Temple's inequality for atoms coupled to cavities on a square pyramid

The bonds ⟨ij⟩ are 1–2, 1–4, 1–5, 2–3, 2–5, 3–4, 3–5, 4–5. N bosonic excitations hop by −Σ t(bᵢ†bⱼ + bⱼ†bᵢ). On sites 1, 2, 3 and 4 a two-level atom holds at most one, at energy δ, and elsewhere a cavity holds any number, at energy 0. Enclose the lowest eigenvalue E₀ for
  (a) N = 3; t = 3 on 1–2, 1–4, 2–3, 3–4 and 1 elsewhere; δ = 0
  (b) N = 3; t = 1 on 1–2, 1–4, 2–3, 3–4 and 2 elsewhere; δ = 2
  (c) N = 3; t = 2 on 1–2, 1–4, 2–3, 3–4 and 1 elsewhere; δ = −2

Bounds on energies and overlaps are rounded outwards (lower ones down, upper ones up). Percentages come from the rounded numbers as printed.

(a) Use the symmetric wavefunction ψ of the N positions, labelled by the sites' occupations. A hop from a site with n bosons then carries a factor n. No off-diagonal element is positive, so by Perron–Frobenius some ground state is nonnegative and has every symmetry. Up to the site permutations (1 2 3 4) and (1 3), the amplitudes (with their weights) are ψ₁ on 11100 (24), ψ₂ on 11001 (24), ψ₃ on 10101 (12), ψ₄ on 10002 (12), ψ₅ on 00003 (1). The weight w counts the configurations that share an amplitude, times N!/Π nᵢ!. H is symmetric for the squared norm Σ wψ², and ⟨H⟩ = Σ wψ(Hψ)/Σ wψ². On the amplitudes, H acts as
  (Hψ)₁ = −6ψ₁ − 2ψ₂ − ψ₃
  (Hψ)₂ = −2ψ₁ − 6ψ₃ − 2ψ₄
  (Hψ)₃ = −2ψ₁ − 12ψ₂ − 2ψ₄
  (Hψ)₄ = −4ψ₂ − 2ψ₃ − 6ψ₄ − ψ₅
  (Hψ)₅ = −12ψ₄

Delete row and column 2. What is left maps (1, 1, 3, 5) to (−7, −8, −25, −36), so none of its levels is below the smallest entry-by-entry ratio of the second vector to the first (Barta). By interlacing, the second level of these equations is at least β = −25/3. Then ⟨(H − E₀)(H − β)⟩ ≥ 0 gives E₀ ≥ ⟨H⟩ − σ²/(β − ⟨H⟩), for a state of variance σ² with ⟨H⟩ < β (Temple), while E₀ ≤ ⟨H⟩.

ψ = (2, 3, 4, 4, 4) has Hψ = (−22, −36, −48, −48, −48), and
  ⟨ψ|ψ⟩ = 96 + 216 + 192 + 192 + 16 = 712
  ⟨ψ|Hψ⟩ = −1056 − 2592 − 2304 − 2304 − 192 = −8448
  ⟨Hψ|Hψ⟩ = 11616 + 31104 + 27648 + 27648 + 2304 = 100320
So ⟨H⟩ = −8448/712 = −1056/89 ≤ −11.8651 and σ² = 100320/712 − (8448/712)² ≈ 0.1167. In terms of the three sums, Temple's bound is (β⟨ψ|Hψ⟩ − ⟨Hψ|Hψ⟩)/(β⟨ψ|ψ⟩ − ⟨ψ|Hψ⟩), so E₀ ≥ [−(25/3)·(−8448) − 100320]/[−(25/3)·712 + 8448] ≥ −11.8982.

ψ = (5, 9, 12, 12, 12) has Hψ = (−60, −106, −142, −144, −144), and
  ⟨ψ|ψ⟩ = 600 + 1944 + 1728 + 1728 + 144 = 6144
  ⟨ψ|Hψ⟩ = −7200 − 22896 − 20448 − 20736 − 1728 = −73008
  ⟨Hψ|Hψ⟩ = 86400 + 269664 + 241968 + 248832 + 20736 = 867600
So ⟨H⟩ = −73008/6144 = −1521/128 ≤ −11.8828 and σ² = 867600/6144 − (73008/6144)² ≈ 0.0097. Then E₀ ≥ [−(25/3)·(−73008) − 867600]/[−(25/3)·6144 + 73008] ≥ −11.8856. This state's squared overlap with the ground state is at least (β − ⟨H⟩)/(β − E₀) (Eckart), and so by the lower bound at least 0.999.

Hence −11.8856 ≤ E₀ ≤ −11.8828, a gap of 0.024% of the trial energy's depth below the best unsymmetrized configuration (at 0). Numerically (uncertified) E₀ ≈ −11.88398, so the lower bound has 58% of the slack.

(b) Now
  (Hψ)₁ = 4ψ₁ − 4ψ₂ − 2ψ₃
  (Hψ)₂ = −4ψ₁ + 4ψ₂ − 2ψ₃ − 4ψ₄
  (Hψ)₃ = −4ψ₁ − 4ψ₂ + 4ψ₃ − 4ψ₄
  (Hψ)₄ = −8ψ₂ − 4ψ₃ − 2ψ₅
  (Hψ)₅ = −24ψ₄

Delete row and column 4. What is left maps (4, 4, 5, 1) to (−10, −10, −12, 0), so β = −5/2.

ψ = (0, 1, 1, 2, 4) has Hψ = (−6, −6, −8, −20, −48), and
  ⟨ψ|ψ⟩ = 24 + 12 + 48 + 16 = 100
  ⟨ψ|Hψ⟩ = −144 − 96 − 480 − 192 = −912
  ⟨Hψ|Hψ⟩ = 864 + 864 + 768 + 4800 + 2304 = 9600
So ⟨H⟩ = −912/100 = −9.12 and σ² = 9600/100 − (912/100)² = 12.8256. Then E₀ ≥ [−(5/2)·(−912) − 9600]/[−(5/2)·100 + 912] = −3660/331 ≥ −11.0575.

ψ = (1, 2, 2, 5, 12) has Hψ = (−8, −20, −24, −48, −120), and
  ⟨ψ|ψ⟩ = 24 + 96 + 48 + 300 + 144 = 612
  ⟨ψ|Hψ⟩ = −192 − 960 − 576 − 2880 − 1440 = −6048
  ⟨Hψ|Hψ⟩ = 1536 + 9600 + 6912 + 27648 + 14400 = 60096
So ⟨H⟩ = −6048/612 = −168/17 ≤ −9.8823 and σ² = 60096/612 − (6048/612)² ≈ 0.5352. Then E₀ ≥ [−(5/2)·(−6048) − 60096]/[−(5/2)·612 + 6048] = −7496/753 ≥ −9.9549. This state's squared overlap with the ground state is at least 0.990.

Hence −9.9549 ≤ E₀ ≤ −9.8823, a gap of 0.73% of the trial energy's depth below the best unsymmetrized configuration (at 0). Numerically E₀ ≈ −9.9125, so the lower bound has 58% of the slack.

(c) Now
  (Hψ)₁ = −10ψ₁ − 2ψ₂ − ψ₃
  (Hψ)₂ = −2ψ₁ − 4ψ₂ − 4ψ₃ − 2ψ₄
  (Hψ)₃ = −2ψ₁ − 8ψ₂ − 4ψ₃ − 2ψ₄
  (Hψ)₄ = −4ψ₂ − 2ψ₃ − 6ψ₄ − ψ₅
  (Hψ)₅ = −12ψ₄

Delete row and column 2. What is left maps (2, 1, 1, 2) to (−21, −10, −10, −12), so β = −21/2.

ψ = (3, 3, 4, 3, 3) has Hψ = (−40, −40, −52, −41, −36), and
  ⟨ψ|ψ⟩ = 216 + 216 + 192 + 108 + 9 = 741
  ⟨ψ|Hψ⟩ = −2880 − 2880 − 2496 − 1476 − 108 = −9840
  ⟨Hψ|Hψ⟩ = 38400 + 38400 + 32448 + 20172 + 1296 = 130716
So ⟨H⟩ = −9840/741 = −3280/247 ≤ −13.2793 and σ² = 130716/741 − (9840/741)² ≈ 0.0637. Then E₀ ≥ [−(21/2)·(−9840) − 130716]/[−(21/2)·741 + 9840] ≥ −13.3023.

ψ = (10, 10, 13, 10, 9) has Hψ = (−133, −132, −172, −135, −120), and
  ⟨ψ|ψ⟩ = 2400 + 2400 + 2028 + 1200 + 81 = 8109
  ⟨ψ|Hψ⟩ = −31920 − 31680 − 26832 − 16200 − 1080 = −107712
  ⟨Hψ|Hψ⟩ = 424536 + 418176 + 355008 + 218700 + 14400 = 1430820
So ⟨H⟩ = −107712/8109 = −704/53 ≤ −13.2830 and σ² = 1430820/8109 − (107712/8109)² ≈ 0.0098. Then E₀ ≥ [−(21/2)·(−107712) − 1430820]/[−(21/2)·8109 + 107712] ≥ −13.2866. This state's squared overlap with the ground state is at least 0.998.

Hence −13.2866 ≤ E₀ ≤ −13.2830, a gap of 0.049% of the trial energy's depth below the best unsymmetrized configuration (at −6). Numerically E₀ ≈ −13.28416, so the lower bound has 68% of the slack.